Low levels of a sum of two powers, bounded by tangent power laws

In the continuum in three dimensions, H = −∇² + V(r) (ħ = 1, mass ½), with V(r) = r^(3/2) − 4/r. A level (n,ℓ) has n radial nodes and angular momentum ℓ. Bound (0,0), (0,1), (1,0), (1,1), (0,3), (2,0), (1,2), (2,1) and (3,0), with errors relative to each level's kinetic energy.

Bounds are rounded outwards (lower ones down, upper ones up). Errors and gaps come from the printed numbers.

Here V′ = 4/r² + 1.5√r is positive, and V″ = 0.75/√r − 8/r³. If V is a convex function of h(r), each tangent c + a h lies below V and bounds every level from below, by min–max. Concavity gives upper bounds. Any contact radius t is valid. The tables round the best t, and give the tangent's a and c, the level in the potential a h, and the bound that results. Errors are measured from the middle of the node count's intervals, in the last table.

For h = −1/r, rV″ + 2V′ = 3.75√r is positive, so V is convex in h. Then a = 4 + 1.5t^(5/2) and c = 2.5t^(3/2). The Coulomb levels give E ≥ c − 0.25a²/N², with N = n + ℓ + 1. This is best where t³V′ = 4t + 1.5t^(7/2) equals 2N².
level | N | t | a | c | level of a h | lower | error
(0,0) | 1 | 0.47 | 4.227 | 0.806 | −4.467 | −3.67 | 6.6%
(0,1) | 2 | 1.23 | 6.517 | 3.410 | −2.654 | 0.75 | 18%
(1,0) | 2 | 1.23 | 6.517 | 3.410 | −2.654 | 0.75 | 35%
(1,1) | 3 | 1.76 | 10.164 | 5.837 | −2.870 | 2.96 | 42%
(0,3) | 4 | 2.2 | 14.7683 | 8.1578 | −3.4079 | 4.74 | 16%
(2,0) | 3 | 1.76 | 10.164 | 5.837 | −2.870 | 2.96 | 54%
(1,2) | 4 | 2.2 | 14.7683 | 8.1578 | −3.4079 | 4.74 | 40%
(2,1) | 4 | 2.2 | 14.7683 | 8.1578 | −3.4079 | 4.74 | 56%
(3,0) | 4 | 2.2 | 14.7683 | 8.1578 | −3.4079 | 4.74 | 65%

For h = r², rV″ − V′ = −12/r² − 0.75√r is negative, so V is concave in h. Then a = 2/t³ + 0.75/√t and c = 0.25t^(3/2) − 6/t. The oscillator gives E ≤ c + M√a, with M = 4n + 2ℓ + 3. This is best where t³V′ = 4t + 1.5t^(7/2) equals 0.5M².
level | M | t | a | c | level of a h | upper | error
(0,0) | 3 | 0.88 | 3.734 | −6.612 | 5.797 | −0.81 | 52%
(0,1) | 5 | 1.52 | 1.1778 | −3.479 | 5.426 | 1.95 | 22%
(1,0) | 7 | 1.99 | 0.7854 | −2.313 | 6.204 | 3.90 | 50%
(1,1) | 9 | 2.4 | 0.6288 | −1.570 | 7.137 | 5.57 | 26%
(0,3) | 9 | 2.4 | 0.6288 | −1.570 | 7.137 | 5.57 | 7.1%
(2,0) | 11 | 2.7 | 0.5580 | −1.113 | 8.217 | 7.11 | 39%
(1,2) | 11 | 2.7 | 0.5580 | −1.113 | 8.217 | 7.11 | 17%
(2,1) | 13 | 3 | 0.5071 | −0.701 | 9.257 | 8.56 | 24%
(3,0) | 15 | 3.3 | 0.46851 | −0.319 | 10.267 | 9.95 | 32%

For h = r^(3/2), rV″ − V′/2 = −10/r² is negative, so V is concave in h. Then a = 8/(3t^(5/2)) + 1 and c = −20/(3t). By scaling, E ≤ c + ε a^(4/7), where ε is a node-count bound for −∇² + r^(3/2).
level | ε | t | a | c | level of a h | upper | error
(0,0) | 2.7081 | 0.84 | 5.124 | −7.937 | 6.889 | −1.04 | 48%
(0,1) | 4.2509 | 1.48 | 2.0007 | −4.505 | 6.318 | 1.82 | 18%
(1,0) | 5.5857 | 1.92 | 1.522 | −3.472 | 7.101 | 3.63 | 43%
(1,1) | 6.9661 | 2.3 | 1.3324 | −2.899 | 8.207 | 5.31 | 19%
(0,3) | 7.1001 | 2.4 | 1.2988 | −2.778 | 8.244 | 5.47 | 4.3%
(2,0) | 8.2269 | 2.6 | 1.2446 | −2.564 | 9.323 | 6.76 | 31%
(1,2) | 8.3108 | 2.7 | 1.2226 | −2.469 | 9.322 | 6.86 | 11%
(2,1) | 9.521 | 3 | 1.1711 | −2.222 | 10.420 | 8.20 | 16%
(3,0) | 10.732 | 3.2 | 1.1456 | −2.083 | 11.599 | 9.52 | 24%

A validated node count gives the true levels. They are shown with the gap between the best bounds above, the uncertified kinetic energy and mean radius, and the local power 1 + rV″/V′ there:
level | E between | envelope gap | ⟨T⟩ | ⟨r⟩ | power
(0,0) | −3.349 and −3.348 | 54% | 4.84 | 0.662 | −0.71
(0,1) | 1.283 and 1.284 | 36% | 2.99 | 1.38 | 0.14
(1,0) | 2.042 and 2.043 | 78% | 3.68 | 1.66 | 0.43
(1,1) | 4.570 and 4.571 | 62% | 3.81 | 2.14 | 0.79
(0,3) | 5.314 and 5.315 | 20% | 3.61 | 2.30 | 0.88
(2,0) | 5.369 and 5.370 | 85% | 4.45 | 2.37 | 0.91
(1,2) | 6.409 and 6.410 | 51% | 4.17 | 2.52 | 0.98
(2,1) | 7.428 and 7.429 | 73% | 4.76 | 2.74 | 1.06
(3,0) | 8.241 and 8.242 | 89% | 5.37 | 2.95 | 1.12

Of the eight steps between these levels in order of energy, the envelopes prove (0,0) < (0,1). Convexity in −1/r itself (Baumgartner–Grosse–Martin) puts (1,0) above (0,1), (2,0) above (1,1), (1,2) above (0,3), (2,1) above (1,2) and (3,0) above (2,1), in fact by 0.76, 0.80, 1.1, 1.0 and 0.81. Concavity in r² puts (1,1) below (0,3) and (2,0) below (1,2), in fact by 0.74 and 1.0.